Contact forces on a line: energy bounds for AAABC with masses 6 : 1 : 2

Particles on a continuous line, at zero total momentum, have H = Σpᵢ²/2mᵢ − Σgᵢⱼ δ(xᵢ − xⱼ), with ħ = 1, masses m_A = 6, m_B = 1 and m_C = 2, and couplings g_AA = 3, g_AB = 1, g_AC = 2 and g_BC = 2. Like particles are bosons. Bound the bottom E of the spectrum of AAABC, and test its stability.

Bounds given as decimals are rounded outwards (lower ones down, upper ones up), and decimal values of ε down. Percentages come from the printed numbers.

Pairs. If the kinetic energy is shared out as Σaᵢⱼpᵢⱼ², with pᵢⱼ conjugate to xᵢ − xⱼ, each attractive pair contributes at least −g²/4a. With μ the reduced mass, the naive a = 1/(8μ) drops the pairs' overall motion, and Hall and Post's a = (mᵢ + mⱼ)/(2μΣm) does not. Their optimized version also mixes spectators' momenta into each pᵢⱼ (particles are numbered alphabetically). Percentages are gaps to the best upper bound, relative to its size.
The attractive pairs AA, AB, AC and BC get a = (1/24, 7/48, 1/12, 3/16) and E ≥ 3 × (−54) + 3 × (−12/7) + 3 × (−12) − 16/3 = −4378/21 (144%), or a = (2/21, 7/36, 8/63, 3/28) and E ≥ 3 × (−189/8) + 3 × (−9/7) + 3 × (−63/8) − 28/3 = −4523/42 (26%). With p₁₂ = (p₁ − p₂)/2, p₁₄ = (p₁ − p₄)/2 + (21/46)(p₂ + p₃) + (10/23)p₅, p₁₅ = (p₁ − p₅)/2 + (7/22)(p₂ + p₃) + (5/22)p₄ and p₄₅ = (p₄ − p₅)/2 − (35/102)(p₁ + p₂ + p₃), the shares can be a = (0.10563, 0.12295, 0.11711, 0.24182), rounded down, and E ≥ −99.76 (17%).

Orderings. Cut space into the orderings of the particles, and split each contact's g into shares y and y′ for the two orderings that meet there. In one ordering, give the particles numbers u that step up by y from left to right. Completing the squares |∂ᵢΨ + 2mᵢuᵢΨ|², with Σmu shifted to 0, absorbs those shares and leaves the energy ε = −2[Σmu² − (Σmu)²/Σm], so E ≥ min ε. One choice is y = g/2. Another is Barta's, 2mᵢuᵢ = −∂ᵢ ln ψ for ψ = exp(−Σκᵢⱼ|xᵢ − xⱼ|) with κ = μg, and then ε is ψ's local energy. Mirror images are counted together.
Here κ = 9 (AA), 6/7 (AB), 3 (AC) and 4/3 (BC).
ordering | ε for y = g/2 | 2mu from ψ | its ε
AAABC | −1930/21 | −153/7, −27/7, 99/7, 26/21, 31/3 | −85.19
AAACB | −2029/21 | −153/7, −27/7, 99/7, 23/3, 82/21 | −80.04
AABAC | −387/7 | −153/7, −27/7, −10/21, 111/7, 31/3 | −88.82
AABCA | −2161/21 | −153/7, −27/7, −10/21, 13/3, 153/7 | −85.68
AACAB | −603/7 | −153/7, −27/7, 5/3, 141/7, 82/21 | −83.19
AACBA | −2194/21 | −153/7, −27/7, 5/3, 46/21, 153/7 | −83.96
ABAAC | −414/7 | −153/7, −46/21, −15/7, 111/7, 31/3 | −90.25
ABACA | −414/7 | −153/7, −46/21, −15/7, 13/3, 153/7 | −87.10
ACAAB | −603/7 | −153/7, −13/3, 15/7, 141/7, 82/21 | −86.33
BAAAC | −603/7 | −82/21, −141/7, −15/7, 111/7, 31/3 | −89.47
Halving is limited by AACBA, where u = (0, 3/2, 5/2, 7/2, 4) and E ≥ −2[537/4 − (83/2)²/21] = −2194/21 (22%). Barta's choice is limited by ABAAC, and gives E ≥ −90.25 (5.7%).

Best shares. Maximizing min ε, with y + y′ ≥ g at each contact, is a convex problem, whose solution is rounded here. The last column compares its multipliers with the orderings' probabilities in the best one-term trial state, each rounded so that they add up to 1.
ordering | y | ε | probability
AAABC | 1.5, 1.5, −0.411, 1.807 | −85.41 | 0.098 / 0.096
AAACB | 1.5, 1.5, 0.905, 0.193 | −85.41 | 0.225 / 0.241
AABAC | 1.5, 0.191, 1.411, 1.202 | −85.41 | 0.045 / 0.045
AABCA | 1.5, 0.084, 1.266, 0.798 | −85.44 | 0.021 / 0.020
AACAB | 1.5, 0.919, 1.095, 0.38 | −85.42 | 0.119 / 0.121
AACBA | 1.5, 0.804, 0.734, 0.62 | −85.41 | 0.022 / 0.022
ABAAC | 0.772, 0.809, 1.5, 1.178 | −85.42 | 0.049 / 0.048
ABACA | 0.682, 0.916, 1.196, 0.822 | −85.40 | 0.022 / 0.022
ACAAB | 0.923, 1.081, 1.5, 0.318 | −85.40 | 0.121 / 0.120
BAAAC | 0.228, 1.5, 1.5, 1.077 | −85.42 | 0.278 / 0.265
So E ≥ −85.44, and with six decimals in y, E ≥ −85.412 (0.052%, 0.1 s).

Upper bounds. The state exp(−Σ c × gap between neighbours) is continuous if each rate c depends only on the two groups that the gap separates, and an ordering then has weight Π1/c, as does its mirror image.
Barta's ψ has c = 153/7 (A|AABC), 82/21 (B|AAAC), 31/3 (C|AAAB), 180/7 (AA|ABC), 505/21 (AB|AAC), 550/21 (AC|AAB) and 81/7 (BC|AAA), and the weighted mean of its unrounded ε gives E ≤ −85.26. Rates (22, 4, 10, 26, 24, 26, 12) give −85.331, and a sum of six such terms gives −85.368 (4.4 s).

Result. The same method bounds the fragments, whose energies are the break-up thresholds. For the whole cluster, −85.412 ≤ E ≤ −85.368. The thresholds obey E(AAAC) ≥ −76.500, E(AAAB) ≥ −57.762, E(AAA) + E(BC) ≥ −55.334 and E(AABC) ≥ −29.510, and the rest are no lower than the last, so AAABC is stable by at least 8.8.